Three spin-½ fermions in a tilted box with a barrier, in one dimension

Three spin-½ fermions (ħ = m = 1) move in the continuum between hard walls at x = ±2, in the potential v(x) = 0.05x + χ[−0.25, 0.25], where χ is 1 on its interval and 0 elsewhere. They have the Rydberg-dressed repulsion w(r) = 0.5/[1 + (r/2)⁶]. E is the lowest doublet, and E′ the lowest quartet.

Bounds, including those on w and one-particle levels, are rounded outwards (lower ones down, upper ones up). Tabulated gaps come from the printed numbers.

The lowest one-particle levels are:
orbital | free wavenumber | energy to first order in v | certified at least
1 | (1/4)π | 0.308 + 0.247 | 0.523
2 | (1/2)π | 1.234 + 0.012 | 1.247
3 | (3/4)π | 2.776 + 0.223 | 3.007
4 | π | 4.935 + 0.045 | 4.979
Dropping w gives E ≥ 2 × 0.523 + 1.247 = 2.293, and w ≥ w(4) ≥ 0.007 for each of three pairs raises that to 2.314.

A preliminary trial state gives E ≤ 3.49. Bazley's inequality w ≥ P[P(w + c)⁻¹P]⁻¹P − c holds for any projection P and shift c > 0. If P keeps the orbital products with energy under the cutoff 3.49 + 3c, all others stay at or above 3.49, and a finite matrix gives the bound. Projected singly, the pairs in the orbitals (1,1,2), even or odd under exchange, would trade means for harmonic means:
pair | number | ⟨w⟩ | 1/⟨1/(w + 0.15)⟩ − 0.15
(1,1) even | 1 | 0.450 | 0.422
(1,2) odd | 1.5 | 0.417 − 0.071 ≈ 0.346 | 0.293
(1,2) even | 0.5 | 0.417 + 0.071 ≈ 0.488 | 0.483
First order is about 2.293 + 0.450 + 1.5 × 0.346 + 0.5 × 0.488 ≈ 3.506. The cutoff 3.94 keeps two doublets and gives 3.414. The best trial state's main configurations in the first eight orbitals have these uncertified weights.
orbitals | energy | in that matrix's lowest state | in the best trial state
(1,1,2) | 2 × 0.523 + 1.247 = 2.293 | 0.9999 | 0.9919
(1,2,3) | 0.523 + 1.247 + 3.007 = 4.777 | left out | 0.0069
(1,1,4) | 2 × 0.523 + 4.979 = 6.025 | left out | 0.0009
all others | – | 0.0001 | 0.0003

Rayleigh–Ritz gives upper bounds, and gaps are relative to w's effect, 1.19.
c | cutoff | states | lower | upper | gap | time
0.15 | 3.94 | 2 | 3.414 | 3.509 | 8.0% | 30 ms
1 | 6.49 | 7 | 3.4854 | 3.4885 | 0.26% | 30 ms
3 | 12.49 | 28 | 3.48755 | 3.48796 | 0.034% | 40 ms
7 | 24.49 | 93 | 3.487824 | 3.487860 | 0.0030% | 50 ms
15 | 48.49 | 282 | 3.487831 | 3.487857 | 0.0022% | 0.10 s
30 | 93.49 | 798 | 3.487831 | 3.487857 | 0.0022% | 0.50 s
At the fixed cutoff 48.49, c = 0.75 gives 3.487829, c = 7.5 gives 3.487831, c = 15 gives 3.487831 and c = 16.5 gives only the omitted states' 48.49 − 3 × 16.5 = −1.01. Altogether 3.487831 ≤ E ≤ 3.487857. Even without w, the enclosures of the orbital energies would leave a gap of 2.7×10⁻⁵.

The same method encloses the other state.
state | bound without w | main orbitals and weight | lower | upper | minus E
lowest quartet | 4.777 | (1,2,3), over 99% | 5.867540 | 5.867568 | [2.379683, 2.379737]

Other repulsions give:
w | E | E′ − E
0.05/[1 + (r/2)⁶] | [2.41496, 2.41500] | [2.47238, 2.47246]
0.125/[1 + (r/2)⁶] | [2.59613, 2.59616] | [2.45566, 2.45572]
0.25/[1 + (r/2)⁶] | [2.89602, 2.89605] | [2.42887, 2.42893]
0.75/[1 + (r/2)⁶] | [4.06859, 4.06862] | [2.33680, 2.33686]